Temple's bound by hand for the lowest Pᵉ level of charges −3, −1, +7 with masses 2, 1, ∞

Particles 1, 2 and 3 have charges −3, −1, +7 and masses 2, 1, ∞, and move in continuous space. With ħ = 1,
H = p₁²/4 + p₂²/2 − 21/r₁ − 7/r₂ + 3/r₁₂,
where r₁ and r₂ are measured from particle 3.
The Pᵉ sector has L = 1 and even parity. It has no s orbitals, so its continuum starts at E∞ = −110.25, the 2p energy of the pair (1, 3). Enclose its lowest level E₁ with a single exponential, relative to the binding energy B = E∞ − E₁.

Bounds are rounded outwards (lower ones down, upper ones up). Gaps and the final percentages come from the printed numbers.

The next level. Removing the positive term 3/r₁₂ lowers the first levels to −116.375 (2p2p), −112.9722… (2p3p), −111.7812… (2p4p) and −111.23 (2p5p). On 2p2p, 2p3p and 2p4p, r₁₂ has the matrix D ≈ [0.7260, −0.2500, −0.1042; −0.2500, 1.791, −0.5357; −0.1042, −0.5357, 3.289], and by Cauchy–Schwarz 1/r₁₂ is at least the operator that is D⁻¹ on them and 0 elsewhere (Bazley's projection). Adding 3D⁻¹ to their energies gives [−111.9688, 0.6904, 0.2520; 0.6904, −111.1032, 0.3263; 0.2520, 0.3263, −110.8079], with eigenvalues −112.354, −111.173 and −110.354. 2p5p and the higher states stay put, so, rounding down, E₂ ≥ −111.23. With no level in between, (H − E₁)(H + 111.23) ≥ 0, which is Temple's E₁ ≥ ⟨H⟩ − σ²/(−111.23 − ⟨H⟩) for a state with ⟨H⟩ < −111.23 and variance σ².

An uncorrelated function. Take φ = A exp(−21r₁ − 1.8r₂), with wⱼ = xⱼ + iyⱼ, A = w₁z₂ − z₁w₂ and θᵢ the angle at particle i:
Hφ/φ = −111.87 − 3.4/r₂ + 3/r₁₂.
Here ⟨1/r₂⟩ = 0.9 and ⟨1/r₁₂⟩ ≈ 0.893607, so ⟨H⟩ ≈ −111.8700 − 3.0600 + 2.6808 = −112.2492, which rounds up to −112.249. Also ⟨1/r₁₂²⟩ ≈ 1.05827, ⟨1/r₂²⟩ = 1.08 and ⟨1/(r₂r₁₂)⟩ ≈ 1.06124. The covariances of 1/r₂ and 1/r₁₂ are
[0.27000, 0.25699; 0.25699, 0.25974].
Weighted by the coefficients in Hφ/φ, the diagonal gives 3.1212 + 2.3377 and the cross terms −5.2426, so σ² ≈ 0.2163. Subtracting 0.2163/1.019 gives −112.462 ≤ E₁ ≤ −112.249.

A correlated function. Take φ = A exp(−21r₁ − 2r₂ + 0.05r₁₂):
Hφ/φ ≈ −112.25188 − 3/r₂ + 2.85/r₁₂ + 0.525 cos θ₁ + 0.1 cos θ₂.
Here ⟨1/r₂⟩ ≈ 0.9752, ⟨1/r₁₂⟩ ≈ 0.9667, ⟨cos θ₁⟩ ≈ 0.09445 and ⟨cos θ₂⟩ ≈ 0.9917, so ⟨H⟩ ≈ −112.25188 − 2.92560 + 2.75510 + 0.04959 + 0.09917 = −112.27362, which rounds up to −112.2736. The covariances of 1/r₂, 1/r₁₂, cos θ₁ and cos θ₂ are
[0.3172, 0.2994, 0.02851, −0.006917; 0.2994, 0.3026, −6.335e-4, −0.006652; 0.02851, −6.335e-4, 0.1986, −6.335e-4; −0.006917, −0.006652, −6.335e-4, 4.026e-4].
Weighted by the coefficients in Hφ/φ, the diagonal gives 2.855 + 2.458 + 0.055 + 0.000004 and the cross terms −5.211, so σ² ≈ 0.157. Subtracting 0.157/1.0436 gives −112.425 ≤ E₁ ≤ −112.2736.

For scale, a separate calculation with 111 Hylleraas terms gives −112.2790216 ≤ E₁ ≤ −112.2790134, whose upper end gives B ≈ 2.03. These are several choices of exp(−αr₁ − βr₂ + γr₁₂), some tuned on a coarse grid:
choice | α, β, γ | E₁ ≤ | σ² | E₁ ≥ | gap/B
hydrogenic | 21, 3.5, 0 | −111.2565 | 8.12 | −418 | 150
tuned for ⟨H⟩ at γ = 0 | 21, 2, 0 | −112.276 | 0.208 | −112.475 | 0.098
tuned for Temple at γ = 0 | 21, 1.8, 0 | −112.249 | 0.2163 | −112.462 | 0.10
tuned for ⟨H⟩ | 21, 2, 0 | −112.276 | 0.208 | −112.475 | 0.098
tuned for Temple | 21, 2, 0.05 | −112.2736 | 0.157 | −112.425 | 0.075
exact cusps | 21, 3.5, 1 | −111.945 | 21.4 | −141.9 | 15

One more term, ψ = (1 + t f) A exp(−21r₁ − 2r₂ + 0.05r₁₂), with t chosen for the lower bound:
f | t | E₁ ≤ | σ² | E₁ ≥ | gap/B
r₁₂² | −0.0068 | −112.2749 | 0.147 | −112.416 | 0.070
r₁r₂ cos θ₃ | 0.016 | −112.2737 | 0.1454 | −112.414 | 0.069
r₂² | 0.13 | −112.211 | 0.195 | −112.410 | 0.098
The table leaves out f = r₁₂, (r₁ − r₂)², r₁r₂, r₁, r₂ and (r₁₂ − r₂), each of which removes under 3% of the lower bound's error. For f = r₂², in Lehmann's form, E₁ ≥ −111.23 + ‖(H + 111.23)ψ‖²/⟨ψ|H + 111.23|ψ⟩ ≈ −111.23 − (1.2463 + 4.3659t + 4.6421t²)/(1.0436 + 3.9098t + 3.1092t²), which at t = 0.13 is at least −112.410.

Measured from −112.2790134, that function's upper bound is 3.4% of B higher and its lower bound 6.5% lower, against 200% without repulsion. Bazley's small matrix itself gives E₁ ≥ −112.36, which is 4.0% lower, and so beats every Temple bound from these one- and two-term functions.